A sum of squares for an interacting p-wave superconductor on the complete bipartite graph of 2 + 3 sites

The c are fermion operators, and n = c†c. The number of particles is free. Enclose the lowest eigenvalue E₀ of
  (a) H = 2n₁ + 2n₂ + 2n₃ + 2n₄ + 2n₅ − n₁n₃ − n₁n₄ − n₁n₅ − n₂n₃ − n₂n₄ − n₂n₅ + (2c₃c₁ + 2c₄c₁ + 2c₅c₁ + 2c₃c₂ + 2c₄c₂ + 2c₅c₂ − c†₁c₃ − c†₁c₄ − c†₁c₅ − c†₂c₃ − c†₂c₄ − c†₂c₅ + h.c.)
  (b) H = 2n₁ + 2n₂ + 2n₃ + 2n₄ + 2n₅ − 2n₁n₃ − 2n₁n₄ − 2n₁n₅ − 2n₂n₃ − 2n₂n₄ − 2n₂n₅ + (c₃c₁ + c₄c₁ + c₅c₁ + c₃c₂ + c₄c₂ + c₅c₂ − c†₁c₃ − c†₁c₄ − c†₁c₅ − c†₂c₃ − c†₂c₄ − c†₂c₅ + h.c.)

Bounds are rounded outwards (lower ones down, upper ones up). Unless stated otherwise, percentages come from the rounded numbers as printed.

(a) The aim is to write the energy as a constant plus squares A†A, whose means cannot be negative. H is unchanged by complex conjugation and the site permutations (3 4 5), (1 2) and (3 4). Average the ground state over the group that these generate, and write ≃ between operators that then have equal means. Then H ≃ 4n₁ + 6n₃ + 24c₃c₁ − 12c†₁c₃ − 6n₁n₃. Take
  A₁ = 6c₁ + 4c₂ + 4c†₃ + 4c†₄ + 4c†₅ + 3n₂c†₄
    A₁†A₁ = 48 + 36n₁ + 49n₂ − 16n₃ − 16n₄ − 16n₅ − 33n₂n₄ + (24c₃c₁ + 24c₄c₁ + 24c₅c₁ + 16c₃c₂ + 16c₄c₂ + 16c₅c₂ + 24c†₁c₂ − 16c†₃c₄ − 16c†₃c₅ − 16c†₄c₅ + 18n₂c₄c₁ − 12n₂c†₃c₄ − 12n₂c†₄c₅ + h.c.) ≃ 48 + 85n₁ − 48n₃ + 240c₃c₁ + 48c†₁c₂ − 96c†₃c₄ − 33n₁n₃ + 36n₁c₃c₂ − 48n₁c†₃c₄
  A₂ = c₃ + c₄ + c₅ − c†₁ − c†₂
    A₂†A₂ = 2 − n₁ − n₂ + n₃ + n₄ + n₅ + (c₃c₁ + c₄c₁ + c₅c₁ + c₃c₂ + c₄c₂ + c₅c₂ − c†₁c₂ + c†₃c₄ + c†₃c₅ + c†₄c₅ + h.c.) ≃ 2 − 2n₁ + 3n₃ + 12c₃c₁ − 2c†₁c₂ + 6c†₃c₄
  A₃ = n₁ − 12n₂ − 4c₅c₁ + 4c†₁c†₂ + 15c†₂c₅ − 2c†₂c†₃ − 5c†₂c†₄ − 2c†₂c†₅ + 4c†₄c₁
    A₃†A₃ = 49 + n₁ + 95n₂ − 4n₃ − 25n₄ + 221n₅ − 8n₁n₂ − 16n₁n₄ + 16n₁n₅ + 4n₂n₃ + 25n₂n₄ − 221n₂n₅ − (24c₂c₁ − 60c₅c₁ − 24c₃c₂ − 60c₄c₂ − 24c₅c₂ − 30c₅c₃ − 75c₅c₄ + 8c†₁c₃ + 20c†₁c₄ + 8c†₁c₅ + 180c†₂c₅ + 10c†₃c₄ + 4c†₃c₅ + 10c†₄c₅ + 2n₁c₃c₂ + 5n₁c₄c₂ + 2n₁c₅c₂ − 16n₁c₅c₄ − 15n₁c†₂c₅ + 12n₂c₅c₁ + 30n₂c₅c₃ + 75n₂c₅c₄ − 8n₂c†₁c₃ + 28n₂c†₁c₄ − 8n₂c†₁c₅ − 10n₂c†₃c₄ − 4n₂c†₃c₅ − 10n₂c†₄c₅ + 20n₄c₂c₁ − 60n₅c₂c₁ − 8c₅c₃c₂c₁ − 20c₅c₄c₂c₁ − 60c†₁c†₂c₅c₄ + 8c†₁c†₂c†₃c₄ + 8c†₁c†₂c†₅c₄ + h.c.) ≃ 49 + 96n₁ + 192n₃ + 336c₃c₁ − 432c†₁c₃ − 48c†₃c₄ − 8n₁n₂ − 192n₁n₃ − 42n₁c₃c₂ + 6n₁c†₂c₃ + 48n₁c†₃c₄
Let W = A₁†A₁ + 24A₂†A₂ + A₃†A₃, and compare it with the energy term by term:
operator | coefficient in W | in 36H
c†₁c₃ | −432 | −432
c₃c₁ | 240 + 24·12 + 336 = 864 | 864
n₁n₃ | −33 − 192 = −225 | −216
n₁ | 85 + 24·(−2) + 96 = 133 | 144
n₃ | −48 + 24·3 + 192 = 216 | 216
c†₁c₂ | 48 + 24·(−2) = 0 | 0
n₁c₃c₂ | 36 − 42 = −6 | 0
c†₃c₄ | −96 + 24·6 − 48 = 0 | 0
n₁c†₃c₄ | −48 + 48 = 0 | 0
n₁n₂ | −8 | 0
n₁c†₂c₃ | 6 | 0
1 | 48 + 24·2 + 49 = 145 | 0
So 36H ≃ W − 145 + 11n₁ + 8n₁n₂ + 9n₁n₃ + 6n₁c₃c₂ − 6n₁c†₂c₃. As ⟨W⟩ ≥ 0 and products of n's have means in [0, 1] and the other terms in [−½, ½], E₀ ≥ (−145 − 3 − 3)/36 = −151/36 ≥ −4.1945.

For an upper bound, take the state (unnormalized; a ket lists its sites' occupations, and its own creation operators stand in the order of those sites):
  7|00000⟩ − 2|10100⟩ − 2|10010⟩ − 2|10001⟩ − 2|01100⟩ − 2|01010⟩ − 2|01001⟩ on sites 1, 2, 3, 4 and 5, with ⟨c†₁c₃⟩ = ⟨c†₁c₄⟩ = ⟨c†₁c₅⟩ = ⟨c†₂c₃⟩ = ⟨c†₂c₄⟩ = ⟨c†₂c₅⟩ = 0, ⟨c₃c₁⟩ = ⟨c₄c₁⟩ = ⟨c₅c₁⟩ = ⟨c₃c₂⟩ = ⟨c₄c₂⟩ = ⟨c₅c₂⟩ = −14/73, ⟨n₁n₃⟩ = ⟨n₁n₄⟩ = ⟨n₁n₅⟩ = ⟨n₂n₃⟩ = ⟨n₂n₄⟩ = ⟨n₂n₅⟩ = 4/73, ⟨n₁⟩ = ⟨n₂⟩ = 12/73, ⟨n₃⟩ = ⟨n₄⟩ = ⟨n₅⟩ = 8/73
This gives 0 from the hopping, 24·(−14/73) = −336/73 from the pairing, −6·(4/73) = −24/73 from the interaction and 4·(12/73) + 6·(8/73) = 96/73 from the site terms. So ⟨H⟩ = −264/73 ≤ −3.6164.

Hence −4.1945 ≤ E₀ ≤ −3.6164, a gap of 13% of the energy that the trial state gains by hopping and pairing (4.603). Numerically (uncertified) E₀ ≈ −3.6235, so the lower bound has 99% of the slack. Of the unrounded lower bound's slack in the ground state, in shares rounded to add up, the squares in turn hold 14%, 2%, 43%, and the leftover terms 41%.

(b) Average as before. Then H ≃ 4n₁ + 6n₃ + 12c₃c₁ − 12c†₁c₃ − 12n₁n₃. Take
  A₁ = 4c₁ + 3c₂ − 3c₃ − 3c₄ − 2c₅ + 5c†₁ + 5c†₂ + 3c†₃ + 3c†₄ + 2c†₅ − 2n₅c₁ − 2n₅c₂ + 4n₅c†₂
    A₁†A₁ = 72 − 9n₁ − 16n₂ + 56n₅ − 12n₁n₅ − 64n₂n₅ + (5c₂c₁ + 27c₃c₁ + 27c₄c₁ + 14c₅c₁ + 24c₃c₂ + 24c₄c₂ + 12c₅c₂ − 13c†₁c₂ − 27c†₁c₃ − 27c†₁c₄ − 18c†₁c₅ − 24c†₂c₃ − 24c†₂c₄ − 24c†₂c₅ + 8n₅c₂c₁ − 6n₅c₃c₁ − 6n₅c₄c₁ + 6n₅c₃c₂ + 6n₅c₄c₂ − 30n₅c†₁c₂ + 6n₅c†₁c₃ + 6n₅c†₁c₄ − 6n₅c†₂c₃ − 6n₅c†₂c₄ + h.c.) ≃ 72 − 25n₁ + 56n₃ + 256c₃c₁ − 26c†₁c₂ − 288c†₁c₃ − 76n₁n₃ − 60n₃c†₁c₂
  A₂ = 8c†₁c₅ − c†₁c†₂ − 5c†₂c₅
    A₂†A₂ = 1 − n₁ − n₂ + 89n₅ + n₁n₂ − 64n₁n₅ − 25n₂n₅ + (5c₅c₁ + 8c₅c₂ − 8n₁c₅c₂ − 5n₂c₅c₁ + 40n₅c†₁c₂ + h.c.) ≃ 1 − 2n₁ + 89n₃ + 26c₃c₁ + n₁n₂ − 89n₁n₃ − 26n₁c₃c₂ + 80n₃c†₁c₂
  A₃ = c₂c₁ + 9c†₅c₁ + c†₅c₂
    A₃†A₃ = 81n₁ + n₂ + n₁n₂ − 81n₁n₅ − n₂n₅ + (9c†₁c₂ + 9n₁c₅c₂ − n₂c₅c₁ − 9n₅c†₁c₂ + h.c.) ≃ 82n₁ + 18c†₁c₂ + n₁n₂ − 82n₁n₃ + 16n₁c₃c₂ − 18n₃c†₁c₂
Let W = 2A₁†A₁ + 2A₂†A₂ + 3A₃†A₃:
operator | in W | in 48H
c†₁c₃ | 2·(−288) = −576 | −576
c₃c₁ | 2·256 + 2·26 = 564 | 576
n₁n₃ | 2·(−76) + 2·(−89) + 3·(−82) = −576 | −576
n₁ | 2·(−25) + 2·(−2) + 3·82 = 192 | 192
n₃ | 2·56 + 2·89 = 290 | 288
c†₁c₂ | 2·(−26) + 3·18 = 2 | 0
n₃c†₁c₂ | 2·(−60) + 2·80 + 3·(−18) = −14 | 0
n₁c₃c₂ | 2·(−26) + 3·16 = −4 | 0
n₁n₂ | 2 + 3 = 5 | 0
1 | 2·72 + 2 = 146 | 0
So 48H ≃ W − 146 − 2n₃ + 12c₃c₁ − 2c†₁c₂ − 5n₁n₂ + 4n₁c₃c₂ + 14n₃c†₁c₂. Thus E₀ ≥ (−146 − 2 − 6 − 1 − 5 − 2 − 7)/48 = −169/48 ≥ −3.5209.

For an upper bound, take the state:
  |10110⟩ − |10101⟩ + |10011⟩ − |01110⟩ + |01101⟩ − |01011⟩ − 5|11111⟩ on sites 1, 2, 3, 4 and 5, with ⟨c†₁c₃⟩ = ⟨c†₁c₄⟩ = ⟨c†₁c₅⟩ = ⟨c†₂c₃⟩ = ⟨c†₂c₄⟩ = ⟨c†₂c₅⟩ = 0, ⟨c₃c₁⟩ = ⟨c₄c₁⟩ = ⟨c₅c₁⟩ = ⟨c₃c₂⟩ = ⟨c₄c₂⟩ = ⟨c₅c₂⟩ = −5/31, ⟨n₁n₃⟩ = ⟨n₁n₄⟩ = ⟨n₁n₅⟩ = ⟨n₂n₃⟩ = ⟨n₂n₄⟩ = ⟨n₂n₅⟩ = 27/31, ⟨n₁⟩ = ⟨n₂⟩ = 28/31, ⟨n₃⟩ = ⟨n₄⟩ = ⟨n₅⟩ = 29/31
This gives 0 from the hopping, 12·(−5/31) = −60/31 from the pairing, −12·(27/31) = −324/31 from the interaction and 4·(28/31) + 6·(29/31) = 286/31 from the site terms. So ⟨H⟩ = −98/31 ≤ −3.1612.

Hence −3.5209 ≤ E₀ ≤ −3.1612, a gap of 19% of the energy that the trial state gains by hopping and pairing (1.935). Numerically E₀ ≈ −3.1623, so the lower bound has over 99% of the slack. The squares hold 9%, 7%, 4%, and the leftover terms 80%.